Exactly solvable pieces for the spin-1/2 Heisenberg model on a bond-depleted kagome lattice, J = (1, 1/2, 2/3, 1)

Spins 1/2 sit on an infinite kagome lattice with 1/9 of its bonds removed. Its 2D cell has nine sites (A1, A2, B, C1, C2, D1 to D4), and D3(0,1) is D3 shifted by (0,1) cells. Each cell's 16 bonds form four symmetry classes:
class 1, J₁ = 1: A1–D2, A1–D4, A2–D1, A2–D3(0,1) (making three-site paths)
class 2, J₂ = 1/2: B–D1, B–D2(−1,0), B–D3, B–D4(−1,1) (making four-arm stars)
class 3, J₃ = 2/3: A1–C1, A1–C2, A2–C1(0,1), A2–C2 (making chains)
class 4, J₄ = 1: C1–D3, C1–D4, C2–D1, C2–D2 (making three-site paths)
H = Σ J Sᵢ·Sⱼ counts each bond once, with ħ = 1. Bound the ground-state energy per site, e.

Decimal bounds are rounded outwards (lower ones down, upper ones up). Gaps and percentages come from the printed numbers.

Let cₖ be the mean of ⟨S·S⟩ over class k. The classes have 4/9, 4/9, 4/9 and 4/9 bonds per site, so e = (4/9)c₁ + (2/9)c₂ + (8/27)c₃ + (4/9)c₄. An operator inequality on a small piece, averaged over its symmetry copies, constrains c₁, c₂, c₃ and c₄ in any state. Minimizing e under such constraints gives a lower bound. A piece's sites are numbered as listed, and a sum of spins shares its letter with its quantum number.

Single bonds allow −3/4 ≤ c₁, c₂, c₃, c₄ ≤ 1/4, so e ≥ −19/18, with the optimum c = (−3/4, −3/4, −3/4, −3/4).

Stars.
(a) On the three-arm star {A1, C1, D2, D4}, K = S₂+S₃+S₄ and T = S₁+K give S₁·K = (1/2)T(T+1) − (1/2)K(K+1) − 3/8, with minimum −5/4 at (K, T) = (3/2, 1) (next −3/4 at (1/2, 0), then 1/4 at (1/2, 1)). Its bonds 1–3, 1–4 (class 1) and 1–2 (class 3) give 2c₁ + c₃ ≥ −5/4, which the last optimum's −9/4 violates.
(b) The three-arm star {C1, A1, D3, D4} has the levels of (a). Its bonds 1–2 (class 3) and 1–3, 1–4 (class 4) give c₃ + 2c₄ ≥ −5/4, which the last optimum's −9/4 violates.
(c) The three-arm star {D1, A2, B, C2} has the levels of (a). Its bonds 1–2 (class 1), 1–3 (class 2) and 1–4 (class 4) give c₁ + c₂ + c₄ ≥ −5/4, which the last optimum's −9/4 violates.
(d) On the four-arm star {A1, C1, C2, D2, D4}, K = S₂+S₃+S₄+S₅ and T = S₁+K give S₁·K = (1/2)T(T+1) − (1/2)K(K+1) − 3/8, with minimum −3/2 at (K, T) = (2, 3/2) (next −1 at (1, 1/2), then 0 at (0, 1/2)). Its bonds 1–4, 1–5 (class 1) and 1–2, 1–3 (class 3) give 2c₁ + 2c₃ ≥ −3/2, which the last optimum's −3 violates.
By (a), (b), (c) and (d), e = (1/27)(2c₁ + c₃) + (1/9)(c₃ + 2c₄) + (2/9)(c₁ + c₂ + c₄) + (2/27)(2c₁ + 2c₃) ≥ −5/108 − 5/36 − 5/18 − 1/9 = −31/54, now at c = (−1/2, −1/4, −1/4, −1/2).

Simplices.
(e) On the triangle {A1, C1, D4}, T = S₁+S₂+S₃ gives S₁·S₂ + S₁·S₃ + S₂·S₃ = (1/2)T(T+1) − 9/8, with minimum −3/4 at T = 1/2 (next 3/4 at 3/2). Its bonds 1–3 (class 1), 1–2 (class 3) and 2–3 (class 4) give c₁ + c₃ + c₄ ≥ −3/4, which the last optimum's −5/4 violates.
The new optimum also rests on a piece of an earlier kind.
(f) The four-arm star {B, D1, D3, D2(−1,0), D4(−1,1)} has the levels of (d). Its four bonds of class 2 give 4c₂ ≥ −3/2, which the last optimum's −1 satisfies.
By (c), (f) and (e), e = (4/27)(c₁ + c₂ + c₄) + (1/54)(4c₂) + (8/27)(c₁ + c₃ + c₄) ≥ −5/27 − 1/36 − 2/9 = −47/108, now at c = (−1/2, −3/8, 1/8, −3/8).

Pieces with weighted inner bonds.
(g) On the tailed triangle {D1, B, A2, C2}, K = S₃+S₄, L = S₂+K and T = S₁+L give 2S₁·L + S₃·S₄ = T(T+1) − L(L+1) + (1/2)K(K+1) − 3/2, with minimum −9/4 at (K, L, T) = (0, 1/2, 0) and (1, 3/2, 1) (next −5/4 at (1, 1/2, 0)). Its bonds 1–3 (class 1), 1–2 (class 2), 3–4 (class 3) and 1–4 (class 4), counted with their weights, give 2c₁ + 2c₂ + c₃ + 2c₄ ≥ −9/4, which the last optimum's −19/8 violates.
By (c), (e) and (g), e = (2/27)(c₁ + c₂ + c₄) + (2/9)(c₁ + c₃ + c₄) + (2/27)(2c₁ + 2c₂ + c₃ + 2c₄) ≥ −5/54 − 1/6 − 1/6 = −23/54, now at c = (−1/2, −1/4, 1/4, −1/2).

Trial states give upper bounds.
Point the spins in a plane, with A1 at 0°, A2 at 0°, B at 45°, C1 at 90°, C2 at 90°, D1 at 225°, D2 at 225°, D3 at 225°, D4 at 225° in every cell. Then c₁ = (1/4)cos 135°, c₂ = (1/4)cos 180°, c₃ = (1/4)cos 90° and c₄ = (1/4)cos 135°, so e ≤ −0.2126.
Put D1, D2, D3 and D4 down and A1, A2, B, C1 and C2 up in every cell. Then 4 of 4, 4 of 4, 0 of 4 and 4 of 4 bonds are antiparallel, so c = (−1/4, −1/4, 1/4, −1/4) and e ≤ −11/54 < −0.2037.
On each antiparallel bond of class 1 or 4, with i up and j down, now apply exp(−2iθ SˣᵢSʸⱼ), and write s = sin θ, u = cos θ. These gates commute, and a partner of spin S shortens a site's mean spin by u^(2S). Summing 2S over a site's partners gives m = 2 (A1, A2, C1, C2, D1, D2, D3, D4) and 0 (B). With g = uᵐ⁻¹, a gated bond's ⟨S·S⟩ is multiplied by gᵢgⱼ + s(gᵢ + gⱼ), and any other's by u^(2S) for each partner that its ends don't share:
  c₁ = −(1/4)u² − (1/2)su
  c₂ = −(1/4)u²
  c₃ = (1/4)u²
  c₄ = −(1/4)u² − (1/2)su
At s = 0.54, c ≈ (−0.40435, −0.17710, 0.17710, −0.40435) and e ≤ −0.3463.
Or isolate the bonds {A1, D4}, {A2, D1}, {C1, D3} and {C2, D2}, repeated in every cell, and leave the other spin unpolarized. Rotation-averaged ground states make all other bonds vanish. So e ≤ (−4 × 3/4)/9 = −1/3 < −0.3333.

Each row keeps the pieces above it, except in the last column. Gaps run from the exact fractions above to the −0.3463 of the gated state, relative to its magnitude.
pieces added | inequalities kept for these pieces (the strongest for each left side) | e ≥ | gap | e ≥ from these and single bonds
single bonds | 8 | −1.0556 | 205% | −1.0556
stars | 14 | −0.5741 | 66% | −0.5741
simplices | 1 | −0.4352 | 26% | −0.5371
pieces with weighted inner bonds | 16 | −0.4260 | 23% | −0.4260
The last column also rests on:
  2c₁ + 2c₃ + 2c₄ ≥ −3/2, from weights 1 (1–2, 1–3, 1–4, 1–5, 2–3, 4–5) on the bow tie {A1, C1, D4, C2, D2}
  for simplices, e = (2/9)c₂ + (4/27)(−c₃) + (4/9)(c₁ + c₃ + c₄) ≥ −1/6 − 1/27 − 1/3 = −29/54
  for pieces with weighted inner bonds, e = (1/27)(−c₃) + (1/9)(2c₁ + 2c₂ + c₃ + 2c₄) + (1/9)(2c₁ + 2c₃ + 2c₄) ≥ −1/108 − 1/4 − 1/6 = −23/54
Of the inequalities kept in all rows together, 23 aren't printed above, as no bound in the table needs them.

So −0.4260 ≤ e ≤ −0.3463. The gated state leaves slack 0.2642 in (c), 0.1184 in (e) and 0.4555 in (g). Multiplied by 2/27, 2/9 and 2/27, that is 25%, 33% and 42% of the gap of 0.0797. With e ≤ −0.3463, single bonds and the lettered inequalities force c₁ ≤ 0.113; −0.375 ≤ c₂ ≤ 0.109; c₃ ≥ −0.475; c₄ ≤ 0.075.

Varying J₂ alone needs no new inequality. The bound is then a broken line:
J₂ | optimal c | e ≥
0 to 2/3 | (−1/2, −1/4, 1/4, −1/2) | −10/27 − (1/9)J₂
2/3 to 2 | (−1/4, −3/8, 0, −1/2) | −1/3 − (1/6)J₂